26 + 4 + 4 unequal charges on the sphere S⁵ with the Coulomb repulsion 1/r

34 classical particles lie on the unit sphere in ℝ⁶: 26 of kind A with charge q = 1, 4 of kind B with charge q = 3 and 4 of kind C with charge q = 10. A pair at chord distance r has the energy qq′ times 1/r. Enclose the lowest total energy E₀.

Bounds are rounded outwards (lower ones down, upper ones up). Unless stated otherwise, gaps come from the printed bounds, and shares of the gap are rounded so that they add up.

With t = x·y = 1 − r²/2, two unit charges have f(t) = 1/(2 − 2t)^(1/2). The zonal polynomials of S⁵ are P₁ = t, P₂ = (6t² − 1)/5, P₃ = (8t³ − 3t)/5, P₄ = (80t⁴ − 48t² + 3)/35, … By the addition theorem, Σ_ij z_i z_j P_k(t_ij) ≥ 0 for any weights z.

First take z = q. Then any h = Σ c_k P_k ≤ f with c₁, c₂, … ≥ 0 gives E₀ ≥ [6084c₀ − 462h(1)]/2, as Σq = 78 and Σq² = 462. That is the Delsarte–Yudin problem for M = 1014/77 ≈ 13.169 equal particles. If their low multipoles vanished, a particle's partners would have Σ t^j = M⟨t^j⟩ − 1, with the uniform average ⟨t^j⟩, that is −1, 1.1948, −1, −0.1769, … The best h of degree m touches f at the nodes t of their Gauss or Radau rule, with weights w, and proves 231 Σ w f. The table uses the unrounded t and w.
m | t (w) | f(t) | lower bound
1 | −0.082 (12.17) | 0.6797 | 1910.7
2 | −1 (1.19), 0.017 (10.98) | 0.5000, 0.7134 | 1946.5
3 | −0.848 (1.64), 0.037 (10.53) | 0.5202, 0.7207 | 1949.7

A single h touches f at the same t for all pairs, whatever their charges. Instead give pairs of the kinds a and b their own h_ab = c_ab + Σ G_k[a, b] P_k ≤ f. If the matrices G_k are positive semidefinite, each multipole term T_k = ½ Σ_ij q_i q_j G_k[a_i, a_j] P_k(t_ij) is nonnegative, and E is a constant plus Σ_pairs qq′(f − h_ab) + Σ T_k. A certificate of degree 3, checked in interval arithmetic, is
h_AA = 0.75618 + 0.4621 P₁ + 0.3227 P₂ + 0.1992 P₃
h_AB = 0.75672 + 0.443 P₁ + 0.2807 P₂ + 0.1404 P₃
h_AC = 0.74387 + 0.3849 P₁ + 0.1845 P₂ + 0.0435 P₃
h_BB = 0.75319 + 0.4249 P₁ + 0.2443 P₂ + 0.0992 P₃
h_BC = 0.73919 + 0.3691 P₁ + 0.1606 P₂ + 0.0307 P₃
h_CC = 0.72461 + 0.3207 P₁ + 0.1056 P₂ + 0.0096 P₃
The G_k pass an exact positivity test, with determinants 4.5×10⁻⁹, 8.1×10⁻¹⁰, 4.6×10⁻⁹. The constant is qq′c_ab for each pair, less ½q² Σ_k G_k[a, a] for each particle:
E₀ ≥ 325 × 0.75618 + 312 × 0.75672 + 1040 × 0.74387 + 54 × 0.75319 + 480 × 0.73919 + 600 × 0.72461 − 13 × 0.984 − 18 × 0.7684 − 200 × 0.4359 = 1971.9262.

Semidefinite programs give the best certificates. The middle columns are the dual optimum's nearest shell with at least 0.05 partners, as t (partners), and are uncertified.
degree | A around A | A around B | A around C | B around B | B around C | C around C | lower bound | seconds
1 | 0.048 (25) | 0.022 (26) | −0.073 (26) | −0.004 (3) | −0.102 (4) | −0.21 (3) | 1915.4 | 0.07
2 | 0.239 (22.2) | 0.196 (20.4) | 0.027 (23.23) | 0.149 (2.51) | −0.028 (4) | −0.236 (3) | 1955.6 | 0.1
3 | 0.471 (12.44) | 0.356 (13.5) | 0.047 (24.86) | 0.239 (3) | −0.022 (3.68) | −0.231 (2.78) | 1971.99 | 0.2
4 | 0.515 (10.25) | 0.368 (12.66) | 0.082 (23.4) | 0.25 (2.03) | −0.013 (4) | −0.219 (2.57) | 1975.41 | 0.2
5 | 0.539 (9.09) | 0.375 (14.14) | 0.103 (20.26) | 0.232 (1.28) | −0.011 (4) | −0.214 (2.85) | 1976.45 | 0.2
9 | 0.535 (9.33) | 0.377 (14.02) | 0.104 (19.9) | 0.234 (1.25) | −0.01 (4) | −0.214 (2.89) | 1976.46 | 0.4
16 | 0.535 (9.32) | 0.377 (14.02) | 0.104 (19.91) | 0.234 (1.25) | −0.01 (4) | −0.214 (2.89) | 1976.46 | 0.8

The best of 800 numerical descents has its nearest pairs in these ranges (up to four in a row).
pairs | t (partners) | energy of all such pairs
A around A | 0.65 to −0.78 (25) | 252.504
A around B | 0.5 to 0.26 (14), 0.19 to 0.18 (0.75), 0.11 to 0.07 (1.25), −0.07 to −0.41 (5.25) | 243.169
A around C | 0.19 to 0.07 (18.75), −0.07 (0.25), −0.49 to −0.71 (6), −0.82 to −0.87 (1) | 731.124
B around B | 0.24 (0.5), 0.17 to 0.14 (1), −0.04 (0.5), −0.5 (0.5) | 37.612
B around C | 0.01 to −0.11 (3.5), −0.67 to −0.68 (0.5) | 326.105
C around C | −0.19 to −0.21 (3) | 387.269
So 1976.46 ≤ E₀ ≤ 1977.79. Relative to the correlation energy (the 203.7 saved over random positions), the gap is 14% with a single h of degree 3, and with matrices 31% at degree 1, 11% at 2, 2.8% at 3, 1.2% at 4, 0.66% at 5, 0.65% at 9 and 0.65% at 16.

From unrounded values, the last gap comes from T₅ (24%), f − h on AA pairs (18%), f − h on AB pairs (17%), T₄ (12%) and other terms, each no larger (29% in all). In the degree-16 certificate, the top eigenvectors of G₁, G₂, …, times the charges, weight a C 8.09, 5.14, 1.5, −1.36, −1.91 times as much as an A, against the charge ratio 10.